Three-photon Rabi model with a Kerr term: can a converged truncation be trusted?

A doublet (σz = ±1, σ₊ = σ₋† = |↑⟩⟨↓|) couples to an untruncated oscillator a. In units of a's quantum,
H = a†a + 2.5σz + 0.0024a†²a² + 0.04(a³ + a†³)(σ₊ + σ₋).
Among the states that H connects to |0,↓⟩ (no quanta), the lowest level seems to settle when a few are kept. Is that plateau the sector's ground energy?

Bounds are rounded outwards (lower ones down, upper ones up). Gaps and percentages come from the printed numbers, and the percentage for the plateau is rounded up.

a³σ₊ annihilates |0,↓⟩, and a†³σ₊ and a†³σ₋ alternately generate |0,↓⟩, |3,↑⟩, |6,↓⟩, |9,↑⟩, |12,↓⟩, …. In this chain d(n) = ⟨n|H|n⟩ and β(n) = ⟨n−1|H|n⟩², counting sites from 0.
|6j,↓⟩: d(2j) = 6j − 2.5 + 0.0024(6j)(6j−1) = 0.0864j² + 5.9856j − 2.5, β(2j) = 0.0016(6j)(6j−1)(6j−2).
|6j+3,↑⟩: d(2j+1) = (6j+3) + 2.5 + 0.0024(6j+3)(6j+2) = 0.0864j² + 6.072j + 5.5144, β(2j+1) = 0.0016(6j+3)(6j+2)(6j+1).
Thus d = −2.5, 5.5144, 3.572, 11.6728, 9.8168, 18.004, 16.2344, 24.508, … and β = 0, 0.0096, 0.192, 0.8064, 2.112, 4.368, 7.8336, 12.768, ….

Cut after sites 1, 2, 3, 4, 6 and 8, the chain gives the upper bounds −2.50119766, −2.50120240, −2.50120245, −2.50120245, −2.50120245 and −2.50120245.

Further along, a flat wave of alternating sign has about this energy:
n | (d(n) + d(n+1))/2 | β(n+1) | β(n+2) | mean d minus both √β
2 | 7.6224 | 0.8064 | 2.112 | 5.27
4 | 13.9104 | 4.368 | 7.8336 | 9.02
10 | 33.8112 | 52.3776 | 68.544 | 18.3
20 | 70.4352 | 381.2256 | 439.296 | 30.0
40 | 156.6432 | 2905.1616 | 3124.8 | 46.8
100 | 518.9472 | 44069.2896 | 45395.712 | 96.0
200 | 1468.3872 | 349066.5696 | 354311.232 | 282
400 | 4663.2672 | 2778645.1296 | 2799502.272 | 1323

For any weight q > 0, a link can lower the energy by at most qψ(n)² + (β/q)ψ(n−1)², by a completed square. So H ≥ diag R, with R(n) = d(n) − q(n) − β(n+1)/q(n+1) and q(0) = 0. The weights q(2j) = 0.002(6j)(6j−1) and q(2j+1) = 0.002(6j+3)(6j+2) give
R(2j) = 0.0864j² + 5.9856j − 2.5 − 0.002(6j)(6j−1) − 0.8(6j+1) = 0.0144j² + 1.1976j − 3.3,
R(2j+1) = 0.0864j² + 6.072j + 5.5144 − 0.002(6j+3)(6j+2) − 0.8(6j+4) = 0.0144j² + 1.212j + 2.3024.
So the lowest energy is E ≥ R(0) = −3.3.

Now keep up to 5 sites exact. Beyond site 4, R(n) ≥ R(6) = 0.4224 ≥ x = −2.50122, so there the pivots of H − x, eliminated inwards by p(n) = d(n) − x − β(n+1)/p(n+1), are at least q(n). From q(5) = 0.42, rounding down:
p(4): 12.31802 − 4.368/0.42 → 1.91802
p(3): 14.17402 − 2.112/1.91802 → 13.07288
p(2): 6.07322 − 0.8064/13.07288 → 6.01153
p(1): 8.01562 − 0.192/6.01153 → 7.98368
p(0): 0.00122 − 0.0096/7.98368 → 0.00001
All are positive, so E ≥ −2.50122. Each row below is a separate certificate, whose pivots keep more digits than the worked ones. With S = d(0) − E ≈ 0.00120:
last site kept | lower (pivots) | upper (chain cut there) | gap/S | time
1 | −2.50200 | −2.50119 | 0.68 | 5 ms
2 | −2.501262 | −2.501202 | 0.050 | 6 ms
3 | −2.501202512 | −2.501202451 | 5.1e-5 | 5 ms
4 | −2.5012024555 | −2.5012024521 | 2.8e-6 | 5 ms

So the plateau is the lowest level, to within 0.0005% of S. The last trial state peaks on site 0, |0,↓⟩, with ⟨a†a⟩ ≈ 4.57e-4 and ⟨σz⟩ ≈ −1.000 (uncertified). The first bound is short by 66566% of S.